Branching on symmetry in a 2-RDM bound: 6 electrons in 7 orbitals of the molecule B=C=C=C

The molecule C₃H₃B (SMILES B=C=C=C, with its heavy atoms numbered from the left). It lies in the yz plane. Bond lengths in Å: B–C2 1.36; C2–C3 1.28; C3–C4 1.30. We keep 6 electrons in 7 atom-centred combinations of RHF/6-31G orbitals, and freeze the other 20. They are 1 = py(C2), 2 = py(C3), 3 = px(C3), 4 = px(C4), 5 = px(B), 6 = px(C2), 7 = py(B).

H = Σ h_pq E_pq + ½ Σ (pq|rs)(E_pq E_rs − δ_qr E_ps), where E_pq = a_p†a_q + b_p†b_q, and a and b annihilate up and down electrons. Our bounds are for this finite model, defined by these rounded integrals, with h_pq = h_qp, (pq|rs) = (qp|rs) = (rs|pq) and all others zero. All energies are in millihartree.
h11 = −2043, h22 = −2009, h33 = −2042, h44 = −1534, h55 = −1367, h66 = −2060, h77 = −1368, h12 = −156, h17 = −128, h27 = 25, h34 = −131, h35 = 20, h36 = −155, h45 = −9, h46 = 21, h56 = −124
(11|11) = 640, (11|22) = 349, (11|33) = 341, (11|44) = 199, (11|55) = 303, (11|66) = 577, (11|77) = 310, (22|22) = 640, (22|33) = 579, (22|44) = 334, (22|55) = 185, (22|66) = 339, (22|77) = 185, (33|33) = 656, (33|44) = 339, (33|55) = 186, (33|66) = 348, (33|77) = 185, (44|44) = 605, (44|55) = 129, (44|66) = 194, (44|77) = 129, (55|55) = 494, (55|66) = 315, (55|77) = 443, (66|66) = 651, (66|77) = 305, (77|77) = 497
(12|12) = 6, (13|13) = 1, (15|15) = 1, (16|16) = 34, (17|17) = 5, (23|23) = 34, (24|24) = 2, (26|26) = 1, (34|34) = 6, (36|36) = 5, (56|56) = 6, (57|57) = 26, (67|67) = 1
(11|12) = −11, (11|17) = −11, (11|34) = −8, (11|36) = −6, (11|46) = 5, (11|56) = −11, (22|12) = −12, (22|17) = −5, (22|34) = −12, (22|35) = 2, (22|36) = −6, (22|45) = 1, (22|46) = 1, (22|56) = −6, (33|12) = −11, (33|17) = −5, (33|34) = −12, (33|35) = 3, (33|36) = −7, (33|45) = 1, (33|56) = −6, (44|12) = −12, (44|17) = 1, (44|27) = −2, (44|34) = −10, (44|36) = −7, (44|45) = 5, (44|46) = 6, (44|56) = −1, (55|12) = −5, (55|17) = −4, (55|27) = 1, (55|34) = −2, (55|35) = 1, (55|36) = −5, (55|45) = 2, (55|46) = 1, (55|56) = −4, (66|12) = −10, (66|17) = −10, (66|34) = −8, (66|36) = −6, (66|45) = −1, (66|46) = 6, (66|56) = −13, (77|12) = −5, (77|17) = −4, (77|27) = 2, (77|34) = −2, (77|35) = 1, (77|36) = −4, (77|45) = 2, (77|46) = 1, (77|56) = −5
(12|34) = 1, (12|36) = 3, (12|46) = −1, (13|26) = 1, (14|24) = −1, (15|16) = −1, (15|67) = 1, (16|23) = 4, (16|57) = 4, (17|56) = 3, (23|24) = −1, (34|46) = −1, (36|46) = −1

We want a narrow window on the energy E of the lowest singlet. Does symmetry help more than further positivity conditions? The variational 2-RDM (two-electron reduced density matrix) lower bound, or bootstrap, is a semidefinite program. Its unknowns are the one- and two-body moments (expectation values), and it minimizes ⟨H⟩ under conditions that the true state meets. The moments that it finds, the minimizer, need not be those of any state. They can be taken real, and averaged over spin rotations and the changes of orbitals' signs that leave H unchanged. We start with the sum rules ⟨N⟩ = 6, ⟨E_pq N⟩ = 6⟨E_pq⟩ and ⟨S²⟩ = 0, and with ⟨O†O⟩ ≥ 0 for every O that removes two electrons (the P condition), adds two (Q) or moves one (G). Our plan from the start is to branch on a symmetry. In the first step we compare that with some cheap conditions, and then we set a target for the gap. At each later step we try further conditions, going on to larger ones, up to a limit, if none gains much. We shortlist them by their results, and from that list keep the cheapest that meets the target, or else the cheapest that gains at least half as much as the best.

For orbital 1, say, α1 = a1†a1, β1 = b1†b1, α1′ = 1 − α1, n1 = E11, q1 = n1 − 1, S1 is its spin, and s1 and d1 project on single and double occupation. A configuration lists the number of electrons in each orbital. The upper bound comes from a trial state, here the lowest singlet eigenvector, at −7237.443. Its main configurations, with their weights rounded down, are 1111110 18.8%, 2011110 7.9%, 1111020 5.6%, 1102110 4.8%, 0111111 3.7%, 0111021 3.1%. Numbers are computed in floating point unless they are called proved. Proved bounds are rounded outwards. Unproved energies and gains can be off by 1 in their last digit, as we round them so that they add up. Working uses the printed numbers, an expectation value given without working uses the unrounded moments, and a 0 may be a small number rounded.

Step 1. P, Q and G give −7251.388, which leaves a gap of 13.945. We show a few of the moments, rounded, in units of 10⁻³. We mostly pick ones that differ a lot from the trial state's, or that a test below depends on.
moment | meaning | trial state | minimizer
s1 | py(C2) singly occupied | 582 | 600
q2n7 | excess electrons in py(C3) times electrons in py(B) | −126 | −132
S1·S6 | spin correlation of py(C2) and px(C2) | 12 | 26
S2·S3 | spin correlation of py(C3) and px(C3) | 16 | 38
S2·S6 | spin correlation of py(C3) and px(C2) | −11 | −26
E63 | an electron from px(C3) to px(C2) | 470 | 478
E71 | an electron from py(C2) to py(B) | 479 | 491
Against the trial state, the minimizer changes the terms of H that move no electrons by −25.98. Among the others, it saves most on moving an electron from py(C2) to py(B) (−3.91), then an electron from px(C3) to px(C2) (−2.85).

To find the numbered tests, we scan thousands of simple inequalities at the minimizer, and pick a few that it breaks, favouring short ones with a large estimated gain.

(1) X = q1 + q2 + n7, the electrons in py(C2), py(C3) and py(B) less 2, takes integer values, so X² ≥ X.
⟨X⟩ = ⟨q1 + q2 + n7⟩ = 19 + (−265) + 286 = 40
⟨X²⟩ = ⟨2 + n7 − s1 − s2 + 2 d7 + 2 q1q2 + 2 q1n7 + 2 q2n7⟩ = 2000 + 286 − 600 − 594 + 2(5) + 2(−275) + 2(−131) + 2(−132) = 26
⟨½X(X − 1)⟩ = ½(26) − ½(40) = −7, which is impossible. The trial state gives 0.6.

Erdahl's T1 condition is ⟨O†O + OO†⟩ ≥ 0 for any sum O of products of three annihilators. The three-body terms cancel. T2 is like T1, but for products of a creator followed by two annihilators. T2′ extends T2 by letting each of its two squares add its own single annihilators, on any of the same orbitals, to O. Braces limit O to some orbitals. Three sets in braces give the orbitals for each of O's three factors. Doublet or quartet limits O to that spin.
A condition's cost is its number of Lagrange multipliers: one for an equation or inequality, and r(r + 1)/2 for each spin block with r rows, which makes 3724 for P, Q and G. Its least eigenvalue is that of its matrix at the current minimizer, in the moments' units, with a row for each distinct product of operators. Its gain is the rise in the bound when we add it and solve again.
To search for good orbitals for a type of condition, we estimate the gains of many choices, solve with up to three of the most promising, and list the best. Other candidates may just take the orbitals of a numbered test. In all we solve with 11 conditions, and list 5.
condition | cost | least eigenvalue | gain
(1) alone | 1 | – | 0.198
(1) for every choice of orbitals | 35 | – | 0.198
quartet T2 on {3,4,6}†{3,5,6}{4,5,6} | 171 | −7.2 | 0.990
T1 on {3,4,5,6} | 220 | −7.4 | 1.101
T2′ on {3,4,5,6}†{4}{3,5,6} | 606 | −7.9 | 1.034

Now consider symmetry. Every term of H changes the number of electrons in {1,2,7} by an even amount, so an eigenstate can be taken to have a definite parity there, which is that of the number of singly occupied orbitals.
{1,2,7} is even in the trial state, which requires four inequalities. The minimizer does worst on −s1 + s2 + s7 ≥ 0, with ⟨−s1 + s2 + s7⟩ = −600 + 594 + 276 = 270, which passes this test.

We can ask that a few orbitals have a positive reduced density matrix, with only the electron numbers and spins that the other orbitals can complete. Its higher moments are new unknowns, shared with any other condition on those orbitals.
We can add the density matrix of such a set with both parities, or branch: solve once with only its even states and once with only its odd ones, and take the lower of the two bounds.
orbitals | both parities | even | odd | gain
{1,2,7} | −7250.084 | −7249.507 | −7166.914 | 1.881
As planned, we branch on {1,2,7}, which gains more than the best of the conditions above, though we put a low cap on their cost. The density matrix with both parities already gives 1.304 of that gain. Adding all of T1 instead would gain 7.194 at a cost of 6958. The odd branch is already above the trial state, so only the even one needs more work, and its gap is 12.064. We set a target of 2. From now on, a density matrix keeps only the states that can occur in that branch.

Step 2. The unit is now 10⁻⁴.
moment | meaning | trial state | minimizer
S2·S3 | spin correlation of py(C3) and px(C3) | 160 | 385
S2·S4 | spin correlation of py(C3) and px(C4) | −161 | −318
S3·S4 | spin correlation of px(C3) and px(C4) | −3919 | −4023
E71 | an electron from py(C2) to py(B) | 4788 | 4848
E34E63 | electrons from px(C4) to px(C3) and from px(C3) to px(C2) | 4222 | 4492

The negative eigenvalues of the whole T1 matrix, over spin orbitals, add up to −4078 in those units, with most weight on products of the orbitals 234 (5%), 256 (5%), 356 (5%) and 134 (4%). Those of T2 add up to −19260, led by 3†34 (2%), 4†34 (2%), 2†34 (2%) and 6†34 (2%).

(2) This tests the amplitude for moving an electron from px(C4) to px(C2) with the T2 operators u = b4†a3a4, v = b4†a3a6 and w = b4†a4a6, writing (u,v) for ⟨u†v + vu†⟩.
(u,u) = ⟨α3α4β4′ + α3′α4′β4⟩ = ⟨β4 + α3α4 − α3β4 − α4β4⟩ = 5538 + 882 − 3564 − 2022 = 834
(v,v) = ⟨α3β4′α6 + α3′β4α6′⟩ = ⟨β4 − α3β4 + α3α6 − β4α6⟩ = 5538 − 3564 + 2038 − 2936 = 1076
(w,w) = ⟨α4β4′α6 + α4′β4α6′⟩ = ⟨β4 − α4β4 + α4α6 − β4α6⟩ = 5538 − 2022 + 3168 − 2936 = 3748
(u,v) = ⟨a6†a4α3 − a6†a4β4⟩ = −1256 − (−305) = −951
(u,w) = ⟨−a6†a3α4 + a6†a3β4⟩ = −1639 + 1198 = −441
(v,w) = ⟨−a4†a3β4 + a4†a3α6⟩ = −2330 + 2367 = 37
For O = 8u + 7v + w, (O,O) = 64(834) + 49(1076) + 3748 + 112(−951) + 16(−441) + 14(37) = −3202, which is impossible. The trial state gives 5295.

A triangle inequality says that the probabilities of an occupation pattern on three spin orbitals and of its opposite have a nonnegative sum. A density matrix has a row for each allowed state. Higher moments are chosen to make the least eigenvalue as large as possible, even where kept conditions share them.
We solve with 25 conditions, and list 11.
condition | cost | least eigenvalue | gain
(2) with any coefficients | 6 | −29 | 0.236
T2 on {1,2} | 39 | 22 | 0.000
density matrix of {3,4,6} | 105 | −6.8 | 1.754
T1 on {3,4,5,6} | 220 | −85 | 1.198
density matrices of {1,2,3}, {3,4,5}, {3,4,6} and {4,5,6} | 420 | −6.8 | 2.400
T1 on {3,5}{2,3,4,6}{2,4,5,6} | 573 | −84 | 1.778
doublet T1 on {2,3,5}{4,5,6}{2,3,4,6} | 666 | −84 | 1.887
all triangle inequalities | 728 | 2.8 | 0.000
T1 on {2,3,4,5,6} | 875 | −85 | 2.048
T1 on {1,2,7}{3,4,5,6}{3,4,5,6} | 1347 | −122 | 4.050
T2 on {3,4,5,6}†{4,6}{3,4,5,6} | 1386 | −149 | 2.632
We keep the density matrices of {1,2,3}, {3,4,5}, {3,4,6} and {4,5,6}, and the gap falls to 9.664.

Step 3.
moment | meaning | trial state | minimizer
S1·S6 | spin correlation of py(C2) and px(C2) | 125 | 248
S2·S3 | spin correlation of py(C3) and px(C3) | 160 | 350
S2·S4 | spin correlation of py(C3) and px(C4) | −161 | −328
E63 | an electron from px(C3) to px(C2) | 4700 | 4754
E71 | an electron from py(C2) to py(B) | 4788 | 4845

The negative eigenvalues of T1 add up to −3066, led by 234 (5%), 256 (4%), 156 (4%) and 134 (4%). Those of T2 add up to −15444, led by 2†34 (1%), 1†56 (1%), 2†56 (1%) and 1†34 (1%).

We solve with 15 conditions, and list 6.
condition | cost | least eigenvalue | gain
T2 on {3,5,6} | 423 | −16 | 0.037
T1 on {1,2,7}{3,4,6}{3,4,6} | 423 | −86 | 0.662
density matrix of {2,3,4,6} | 866 | −1.3 | 3.167
T1 on {2,3,4,5,6} | 875 | −44 | 0.605
T2 on {1,2,7}†{3,4,6}{3,4,5,6} | 1206 | −92 | 1.537
T1 on {1,2,7}{3,4,5,6}{3,4,5,6} | 1347 | −108 | 2.513
We keep the density matrix of {2,3,4,6}, and the gap falls to 6.497.

Step 4.
moment | meaning | trial state | minimizer
S1·S6 | spin correlation of py(C2) and px(C2) | 125 | 265
S2·S5 | spin correlation of py(C3) and px(B) | 94 | 231
S3·S6 | spin correlation of px(C3) and px(C2) | −1236 | −1351
S5·S6 | spin correlation of px(B) and px(C2) | −3563 | −3624
E63 | an electron from px(C3) to px(C2) | 4700 | 4774
Against the trial state, the minimizer changes the terms of H that move no electrons by −12.57. Among the others, it saves most on moving an electron from px(C3) to px(C2) (−2.77), then an electron from py(C2) to py(B) (−1.12).

The negative eigenvalues of T1 add up to −2278, led by 356 (5%), 256 (5%), 125 (4%) and 156 (3%). Those of T2 add up to −12319, led by 1†56 (2%), 6†12 (2%), 5†56 (2%) and 2†12 (1%).

(3) This tests a diagonal element of T1 on px(C3), px(B) and px(C2), with u = a3a5a6.
(u,u) = ⟨α3α5α6 + α3′α5′α6′⟩ = ⟨1 − α3 − α5 − α6 + α3α5 + α3α6 + α5α6⟩ = 10000 − 5021 − 3920 − 5510 + 2123 + 2002 + 313 = −13, which is impossible. The trial state gives 4. Mixing in 13/17 ≈ 76% of the trial state would repair it, so alone it can close at most that much of the gap.

We solve with 24 conditions, and list 11.
condition | cost | least eigenvalue | gain
(3) alone | 1 | – | 0.065
doublet T1 on {1,6}{3,5}{2,5,6,7} | 406 | −56 | 0.190
density matrix of {3,4,5,6} | 462 | −3.1 | 1.537
T1 on {5,6}{3,5,6}{1,2,6,7} | 490 | −64 | 0.403
density matrices of {1,2,6,7} and {3,4,5,6} | 721 | −3.1 | 2.687
T1 on {3,4,5,6,7} | 875 | −41 | 0.348
T2 on {1,2,7}†{3,4,6}{3,5,6} | 1074 | −66 | 0.831
T1 on {1,2,7}{3,4,5,6}{3,4,5,6} | 1347 | −99 | 1.150
T1 on {1,2,3,5,6,7} | 2695 | −69 | 1.142
quartet T2 on {1,2,3,4,6,7}†{1,3,5,6,7}{2,3,5,6,7} | 4095 | −67 | 0.910
T1 on {2,3,4,5,6}{2,3,4,5,6}{1,3,4,5,6,7} | 4560 | −100 | 1.774
We keep the density matrix of {3,4,5,6}, and the gap falls to 4.960.

Step 5.
moment | meaning | trial state | minimizer
S1·S5 | spin correlation of py(C2) and px(B) | −130 | −319
S1·S6 | spin correlation of py(C2) and px(C2) | 125 | 295
S2·S5 | spin correlation of py(C3) and px(B) | 94 | 271
E71 | an electron from py(C2) to py(B) | 4788 | 4823
E61² | a pair from py(C2) to px(C2) | −82 | −256

The negative eigenvalues of T1 add up to −1988, led by 234 (5%), 256 (5%), 134 (4%) and 156 (4%). Those of T2 add up to −10806, led by 2†12 (2%), 1†12 (2%), 4†24 (1%) and 6†12 (1%).

We solve with 17 conditions, and list 11.
condition | cost | least eigenvalue | gain
density matrices of {1,2,4}, {1,2,5}, {1,2,6} and {1,3,4} | 420 | −0.75 | 0.177
density matrices of {1,2,6,7} and {3,4,5,6} | 721 | −1.7 | 1.150
all triangle inequalities | 728 | 3.1 | 0.000
density matrix of {1,2,3,4} | 861 | −3.0 | 1.381
doublet T1 on {1,2,7}{3,5,6}{4,5,6} | 903 | −82 | 0.590
T1 on {1,2,3,5,6,7} | 2695 | −59 | 0.896
quartet T2 on {1,2,6,7}†{1,3,4,5,6,7}{2,3,4,5,6,7} | 3570 | −48 | 0.898
doublet T1 | 6328 | −102 | 1.510
all of T1 | 6958 | −102 | 1.519
T2′ on {1,2,3,4,5,7}†{1,2,4}{2,3,4,7} | 10263 | −132 | 1.227
T2 on {1,2,3,4,5,6,7}†{1,6,7}{1,2,3,4,6} | 20223 | −82 | 1.443
We keep the density matrices of {1,2,6,7} and {3,4,5,6}, and the gap falls to 3.810.

Step 6.
moment | meaning | trial state | minimizer
S1·S5 | spin correlation of py(C2) and px(B) | −130 | −209
S2·S4 | spin correlation of py(C3) and px(C4) | −161 | −241
S3·S7 | spin correlation of px(C3) and py(B) | −41 | −121
E63 | an electron from px(C3) to px(C2) | 4700 | 4716
E71 | an electron from py(C2) to py(B) | 4788 | 4818

The negative eigenvalues of T1 add up to −1724, led by 234 (6%), 134 (5%), 256 (5%) and 156 (5%). Those of T2 add up to −9550, led by 2†12 (2%), 4†24 (2%), 1†12 (1%) and 2†34 (1%).

condition | cost | least eigenvalue | gain
doublet T1 | 6328 | −109 | 0.967
all of T1 | 6958 | −109 | 0.978
all of T2 | 69874 | −176 | 3.211
We keep all of T2, and the gap falls to 0.599.

That meets the target. Without branching, the same additions and the density matrix of {1,2,7} with both parities would leave 0.623. For comparison, the even branch would leave 6.063 with all of T1 at a cost of 6958, or 0.784 with all of T2′ at a cost of 74781.

For the conditions that we kept, the Lagrange multipliers write H as a constant plus terms with nonnegative expectation values (a sum-of-squares certificate, too long to print). Rounding them and the trial state, checking in exact arithmetic and rounding the result outwards proves that the odd branch is at least −7166.915, and that −7238.042 ≤ E ≤ −7237.442.
Evaluating the certificate in the trial state shows where the remaining gap is, rounded so as to add up: 0.005 in P, 0.141 in G, 0.038 in the density matrix of {2,3,4,6}, 0.014 in the density matrix of {3,4,5,6}, 0.036 in the density matrices of {1,2,6,7} and {3,4,5,6} and 0.365 in all of T2. The other conditions have under 0.001 each.